Quenched free energy of a disordered mixture of dimers and trimers on a chain

Rods of two and three sites cover part of an infinite chain without overlapping. A step adds a site, with weight u if a dimer starts there, v if a trimer does, or w if it is empty. Steps are independently of type A with (u, v) = (1, 3) or B with (u, v) = (3, 1), with probabilities 3/4 and 1/4, and w = 1 throughout. Bound γ = lim ⟨ln Z⟩/N = −βf per step.

Bounds are rounded outwards (lower ones down, upper ones up), and the gaps between them come from the printed numbers.

The state is how many further sites are already covered, 0, 1 or 2. From the old state (row) to the new (column), the transfer matrices are A = [1 1 3; 1 0 0; 0 1 0] and B = [1 3 1; 1 0 0; 0 1 0].

By Jensen, averaging Z itself bounds γ from above: (3/4)A + (1/4)B = [2 3 5; 2 0 0; 0 2 0]/2 has the characteristic polynomial 2λ³ − 2λ² − 3λ − 5 and top eigenvalue 2.1991, so γ ≤ 0.7881. Multiplying each type's matrix by some c > 0 only adds ⟨ln c⟩ to γ, but can improve this annealed bound (Morita). Annealing shifts the types' frequencies to 0.726 and 0.274, and c = (8, 7) counters that. It gives [31 45 79; 31 0 0; 0 31 0]/4, with eigenvalue 16.9906, and subtracting (3/4) ln 8 + (1/4) ln 7 leaves γ ≤ 0.7867. Such weights on runs of 2, 3 and 4 steps give 0.786590, 0.7865715 and 0.7865680. From below, ln Z is convex in the entries' logarithms, so each entry may be replaced by its geometric mean: [1 1.3161 2.2795; 1 0 0; 0 1 0] has eigenvalue 2.1245, and γ ≥ 0.7535.

End the product of matrices with the column e = (4, 2, 1), which doesn't change γ. A step M after the k steps W multiplies Z by a weighted mean of the ratios of WMe's components to We's, whatever came earlier. So the mean logarithms of the least and greatest ratio bound γ.
k = 0: Ae = (9, 4, 2): 2 to 9/4; Be = (11, 4, 2): 2 to 11/4. So ln 2 ≤ γ ≤ (3/4) ln(9/4) + (1/4) ln(11/4), or 0.693 ≤ γ ≤ 0.862.
k = 1: AAe = (19, 9, 4): 2 to 9/4; ABe = (21, 11, 4): 2 to 11/4; BAe = (23, 9, 4): 2 to 9/4; BBe = (25, 11, 4): 2 to 11/4. So ln 2 ≤ γ ≤ (3/4) ln(9/4) + (1/4) ln(11/4), or 0.693 ≤ γ ≤ 0.862.
k = 2: AAAe = (40, 19, 9): 40/19 to 9/4; AABe = (44, 21, 11): 44/19 to 11/4; ABAe = (44, 23, 9): 23/11 to 9/4; ABBe = (48, 25, 11): 25/11 to 11/4; BAAe = (50, 19, 9): 19/9 to 9/4; BABe = (58, 21, 11): 7/3 to 11/4; BBAe = (54, 23, 9): 23/11 to 9/4; BBBe = (62, 25, 11): 25/11 to 11/4. So 0.766 ≤ γ ≤ 0.862.
k = 3: AAAAe = (86, 40, 19): 40/19 to 43/20; AAABe = (98, 44, 21): 44/19 to 49/20; AABAe = (94, 44, 23): 23/11 to 47/22; AABBe = (106, 48, 25): 25/11 to 53/22; ABAAe = (96, 50, 19): 19/9 to 24/11; ABABe = (112, 58, 21): 7/3 to 28/11; ABBAe = (104, 54, 23): 23/11 to 13/6; ABBBe = (120, 62, 25): 25/11 to 5/2; BAAAe = (106, 40, 19): 40/19 to 53/25; BAABe = (118, 44, 21): 44/19 to 59/25; BABAe = (122, 44, 23): 23/11 to 61/29; BABBe = (134, 48, 25): 25/11 to 67/29; BBAAe = (116, 50, 19): 19/9 to 50/23; BBABe = (132, 58, 21): 7/3 to 58/23; BBBAe = (132, 54, 23): 23/11 to 54/25; BBBBe = (148, 62, 25): 25/11 to 62/25. So 0.766 ≤ γ ≤ 0.797.

Gaps are relative to the plain annealed bound's excess over the last row's midpoint, 0.0015.
k | sequences | γ ≥ | γ ≤ | gap | time
3 | 16 | 0.766 | 0.797 | 2067% | <0.01 s
4 | 32 | 0.775 | 0.797 | 1467% | <0.01 s
5 | 64 | 0.783 | 0.797 | 933% | <0.01 s
6 | 128 | 0.7833 | 0.7881 | 320% | <0.01 s
7 | 256 | 0.7851 | 0.7881 | 200% | <0.01 s
8 | 512 | 0.7860 | 0.7878 | 120% | <0.01 s
10 | 2,048 | 0.78638 | 0.78678 | 27% | 0.01 s
12 | 8,192 | 0.78649 | 0.78660 | 7.3% | 0.05 s
14 | 32,768 | 0.786555 | 0.786587 | 2.1% | 0.2 s
16 | 131,072 | 0.7865640 | 0.7865717 | 0.51% | 0.7 s
18 | 524,288 | 0.7865659 | 0.7865681 | 0.15% | 3 s

The periodic chain AABA = [15 8 18; 8 3 6; 4 2 3] grows at 0.7857 per step, below γ. Long pure stretches, with eigenvalues 2.1304 and 1 + √2, give 0.7876, above γ.